Is there a complete gap above band 3 of a hexagonal lattice with plane group p6?

An atom in the infinite continuum has H = −∇² + V with

V = 6 [cos(3x − 2y) + cos(2x + y) + cos(x − 3y)] + 4 [cos 3x + cos 3y + cos(3x − 3y)].

The coordinates are the phases bᵢ·r of the cell's reciprocal basis, so ∇² = ∂x² + ∂x∂y + ∂y², with energies in units of ħ²b₁²/2m. Reciprocal vectors G = (h, j) have integer entries, and |G|² = h² + hj + j². Bound Δ = min E₄(k) − max E₃(k), over the whole Brillouin zone of the primitive cell.

Bounds are rounded outwards (lower ones down, upper ones up), and squared distances are rounded up. Percentages and bounds on Δ come from the printed numbers, unless marked “before rounding” or “by slope”.

Term by term V ≥ −(6×3 + 4×3) = −30, and subdividing the cell proves V ≥ v = −13.3. Treated as separate oscillators (uncertified), the wells give no gap above band 3, to the digits shown.

well at (in units of π) | per primitive cell | V | curvatures κ | quanta √(2κ) | lowest level
(0.17, 0.45) | 6 | −13.2 | 28.8, 74.6 | 7.59, 12.2 | −3.3
(0.23, 1.03) | 6 | −12.9 | 28.0, 71.5 | 7.48, 12.0 | −3.2

Symmetry and time reversal leave 1/6 of the zone, a triangle with corners Γ = (0, 0), K′ = (2/3, −1/3) and K = (1/3, 1/3), where |k|² ≤ 1/3. Plane waves up to a cutoff give upper bounds. On the rest H(k) ≥ d(G) = (|G| − |k|max)² − 13.3. If every d exceeds −4.8, subtracting Σ V|G⟩⟨G|V/(d + 4.8) over them (Schur) gives a lower matrix, whose levels below −4.8 are lower bounds at every k. Where a coarse search puts the edges, the two matrices give:

G² up to | waves | least d | E₃ at Γ | E₄ at Γ
3 | 13 | (√4 − 0.577)² − 13.3 ≈ −11.3 | ≤ −1.999, no lower bound | ≤ −1.999, no lower bound
4 | 19 | (√7 − 0.577)² − 13.3 ≈ −9.0 | ≤ −2.706, no lower bound | ≤ −2.465, no lower bound
13 | 55 | (√16 − 0.577)² − 13.3 ≈ −1.6 | [−9.638, −4.619] | [−9.638, −4.507]
27 | 97 | (√28 − 0.577)² − 13.3 ≈ 8.9 | [−5.501, −5.141] | [−5.096, −4.856]
49 | 187 | (√52 − 0.577)² − 13.3 ≈ 30.7 | [−5.2898, −5.2838] | [−4.9688, −4.9605]
81 | 301 | (√84 − 0.577)² − 13.3 ≈ 60.5 | [−5.28765, −5.28751] | [−4.96585, −4.96568]

With 301 waves, the symmetry points and corners show that Δ ≤ −4.965 + 5.288 = 0.323:

k | levels for V = 0 | lower bands, roughly | E₃ | E₄
Γ | 0, 1 (×6) | −5.84, −5.29 | [−5.288, −5.287] | [−4.966, −4.965]
M = (1/2, 0) | 1/4 (×2), 3/4 (×2) | −5.83, −5.32 | [−5.297, −5.296] | [−4.931, −4.930]
K′ | 1/3 (×3), 4/3 (×3) | −5.83, −5.31 | [−5.309, −5.308] | [−4.913, −4.912]

In between, use that H(k) − |k|² is affine in k. Cut the domain into six cells and freeze the three lowest states of each centre. Their top Ritz value is at least E₃ and convex in k, so the corners prove E₃ ≤ −5.239:

corners | top Ritz value there
Γ, (1/3, −1/6), (1/6, 1/6) | −5.239, −5.255, −5.250
(1/6, 1/6), (1/3, −1/6), (1/3, 1/12) | −5.266, −5.243, −5.284
(1/6, 1/6), (1/3, 1/12), K | −5.277, −5.280, −5.265
(1/3, −1/6), (1/2, 0), (1/3, 1/12) | −5.246, −5.278, −5.279
(1/3, −1/6), K′, (1/2, 0) | −5.256, −5.268, −5.251
(1/3, 1/12), (1/2, 0), K | −5.284, −5.270, −5.260

For E₄, cut the domain afresh, and in each cell add to the lower matrix a large multiple of the projector on the centre's three lowest states. That has rank three, so the least eigenvalue μ is still at most E₄. For any point c, μ − |k − c|² is concave in k, so its least value at the corners bounds the whole cell. With rounded entries this gives E₄ ≥ −4.988:

corners | μ there | c | squared distance to c | least difference
Γ, (1/3, −1/6), (1/6, 1/6) | −4.972, −4.946, −4.947 | (0.11, 0) | 0.013, 0.041, 0.041 | −4.988
(1/6, 1/6), (1/3, −1/6), (1/3, 1/12) | −4.946, −4.949, −4.935 | (0.25, −0.01) | 0.024, 0.019, 0.024 | −4.970
(1/6, 1/6), (1/3, 1/12), K | −4.943, −4.936, −4.916 | (0.22, 0.22) | 0.009, 0.017, 0.039 | −4.955
(1/3, −1/6), (1/2, 0), (1/3, 1/12) | −4.947, −4.932, −4.937 | (0.4, −0.09) | 0.016, 0.028, 0.023 | −4.963
(1/3, −1/6), K′, (1/2, 0) | −4.944, −4.916, −4.938 | (0.44, −0.12) | 0.019, 0.049, 0.026 | −4.965
(1/3, 1/12), (1/2, 0), K | −4.934, −4.936, −4.917 | (0.42, 0.13) | 0.014, 0.013, 0.032 | −4.949

Conversely, E₃ ≥ −5.28765 at Γ and E₄ ≤ −4.96568 there too, so Δ ≤ 0.32197. The slack is the distance to that, as a share of its size. Now bisect the worst cell repeatedly, each half keeping its parent's bound if that is better. Here the corner values and distances aren't rounded. For comparison, the last column uses only that √(E + 13.3) has slope at most 1 in k, with at least as many cells.

cells | max E₃ ≤ | min E₄ ≥ | Δ ≥ | slack | time | Δ ≥, by slope
1 + 1 | −5.115 | −5.062 | 0.053 | 84% | 64 ms | −3.459
6 + 6 | −5.239 | −4.985 | 0.254 | 21% | 0.5 s | −1.635
24 + 24 | −5.274 | −4.966 | 0.308 | 4.3% | 2.0 s | −0.662
100 + 24 | −5.28716 | −4.96591 | 0.32125 | 0.22% | 2.9 s | −0.166
400 + 24 | −5.28751 | −4.96591 | 0.32160 | 0.11% | 8.3 s | 0.080

So 0.32160 ≤ Δ ≤ 0.32197, and the gap is complete. Before rounding, the cutoff's uncertainty in the two levels behind the upper bound makes up 81% of this interval. Discarding the cells whose bounds rule them out puts the minimum within 0.048 of Γ, up to symmetry.

The same proof at other depths gives:

V scaled by | max E₃ | min E₄ | Δ
0.25 | [0.249, 0.250] | [0.135, 0.136] | [−0.115, −0.113]
0.5 | [−1.307, −1.306] | [−1.281, −1.280] | [0.025, 0.027]
0.75 | [−3.203, −3.202] | [−3.027, −3.026] | [0.175, 0.177]
1 | [−5.28765, −5.28751] | [−4.96591, −4.96568] | [0.32160, 0.32197]

The gap opens between 0.25 and 0.5 times this depth.